Lowest energy at 4 flux quanta per cell in a square lattice with plane group p4

A spinless charge in the infinite plane has H = (−i∇ − A)² + V, with

V = 0.4 C₁ − 0.2 C₂
C₁ = cos x + cos y
C₂ = cos(3x + y) + cos(x − 3y)

Lengths are in units of a/2π and energies of (2πħ/a)²/2m, for a square of side a. Reciprocal vectors G = (h, j) have integer entries, and |G|² = h² + j². The field B = curl A is uniform, and B times the cell's area is 2π × 4. Bound the bottom E₀ of the spectrum.

Bounds are rounded outwards (lower ones down, upper ones up) unless marked ≈, and the factors exp(−X/2) and √(1 − exp(−X)) below are rounded up. Percentages come from the printed numbers.

The cell's area is 4π², so B ≈ 0.6366198, and without V the Landau levels are (2n + 1)B. Term by term, V ≥ v = −(0.4×2 + 0.2×2) = −1.2. Hence E₀ ≥ B + v ≥ −0.564. By the diamagnetic inequality, E₀ is also at least its value with no field, which plane waves put above −0.155. To mix the two, let K = (−i∇ − A)² ≥ B and write H = 0.6K + (0.4K + V). The bracket is at least the bottom of −0.4∇² + V, which plane waves put above −0.322. So E₀ ≥ 0.6B − 0.322 ≥ 0.059, better than either.

Let P project on the lowest Landau level. It turns a wave exp(iG·r) into exp(−X/2) times a unitary, with X = |G|²/2B. These are the waves of V and V²:

wave | G² | sum of coefficients' sizes ≤ | X | exp(−X/2) ≤
C₁ | 1 | 2 | 0.785 | 0.676
C₂ | 10 | 2 | 7.85 | 0.020
C₃ = cos x cos y | 2 | 1 | 1.571 | 0.456
C₄ = cos 2x + cos 2y | 4 | 2 | 3.142 | 0.208
C₅ = cos(2x + y) + cos(x − 2y) | 5 | 2 | 3.93 | 0.141
C₆ = cos 3x + cos 3y | 9 | 2 | 7.07 | 0.030
C₇ = cos(3x + 2y) + cos(2x − 3y) | 13 | 2 | 10.2 | 0.007
C₈ = cos(4x + y) + cos(x − 4y) | 17 | 2 | 13.4 | 0.002
C₉ = cos(4x − 2y) + cos(2x + 4y) | 20 | 2 | 15.7 | 0.001
C₁₀ = cos(6x + 2y) + cos(2x − 6y) | 40 | 2 | 31.4 | 0.001

So ‖PVP‖ ≤ 0.8×0.676 + 0.4×0.02 = 0.5488. Each wave leaks out of the level with amplitude √(1 − exp(−X)), so the squared coupling to higher levels is at most (0.8×0.738 + 0.4×1)² ≤ 0.981. It's also at most ‖PV²P‖, and
V² = 0.2 + 0.32 C₃ + 0.08 C₄ − 0.08 C₅ − 0.08 C₆ − 0.08 C₇ − 0.08 C₈ + 0.04 C₉ + 0.02 C₁₀
makes that at most 0.2 + 0.32×0.456 + 0.16×0.208 + 0.16×0.141 + 0.16×0.03 + 0.16×0.007 + 0.16×0.002 + 0.08×0.001 + 0.04×0.001 ≤ 0.409. The two blocks of H are at least B − 0.5488 ≥ 0.0878 and 3B + v ≥ 0.7098. The 2×2 matrix with that diagonal and squared coupling 0.409 gives E₀ ≥ −0.313, which is no improvement. From above, the level's Gaussian state damps each wave by exp(−X). Centred at (1, 1)π, where C₁ ≈ −2.00 and C₂ ≈ 2.00, it gives E₀ ≤ 0.272.

The unitaries for (1, 0) and (0, 1) commute up to exp(±2πi × 1/4), so they reduce to 4×4 clock and shift matrices, times phases exp(iθ₁) and exp(iθ₂). Now let P keep N levels. At each θ, Ritz's method gives an upper bound. Any E < (2N + 1)B + v is a lower one if no eigenvalue falls below it on subtracting [PV²P − (PVP)²]/[(2N + 1)B + v − E] (Schur). The best state's energy is stationary in θ, so a grid of half-spacing δ misses it by at most ½Σ|V(G)|(|h| + |j|)²δ² ≈ 3.60δ², an allowance that the lower bounds include.

N | (2N + 1)B + v | E₀ ≥ | E₀ ≤ | width/(B − E₀) | allowance for θ | time
1 | 0.71 | 0.052 | 0.258 | 47% | 0.00076 | 1.8 s
2 | 1.98 | 0.173 | 0.221 | 11% | 0.00076 | 1.4 s
4 | 4.53 | 0.195 | 0.207 | 2.8% | 8.5×10⁻⁵ | 3.7 s
8 | 9.62 | 0.1997 | 0.2026 | 0.66% | 8.5×10⁻⁵ | 4.6 s
20 | 24.90 | 0.200360 | 0.200448 | 0.020% | 8.5×10⁻⁵ | 20 s

So 0.200360 ≤ E₀ ≤ 0.200448, and the lattice lowers the energy by between 0.436171 and 0.436260. The lowest level's upper bound alone finds 87% of the proved 0.436171. At other fields:

flux quanta | B | E₀ | B − E₀
0 | 0 | [−0.155, −0.154] | [0.154, 0.155]
2 | 0.3183 | [−0.014, −0.012] | [0.330, 0.333]
4 | 0.6366198 | [0.200360, 0.200448] | [0.436171, 0.436260]
8 | 1.2732 | [0.693, 0.696] | [0.577, 0.581]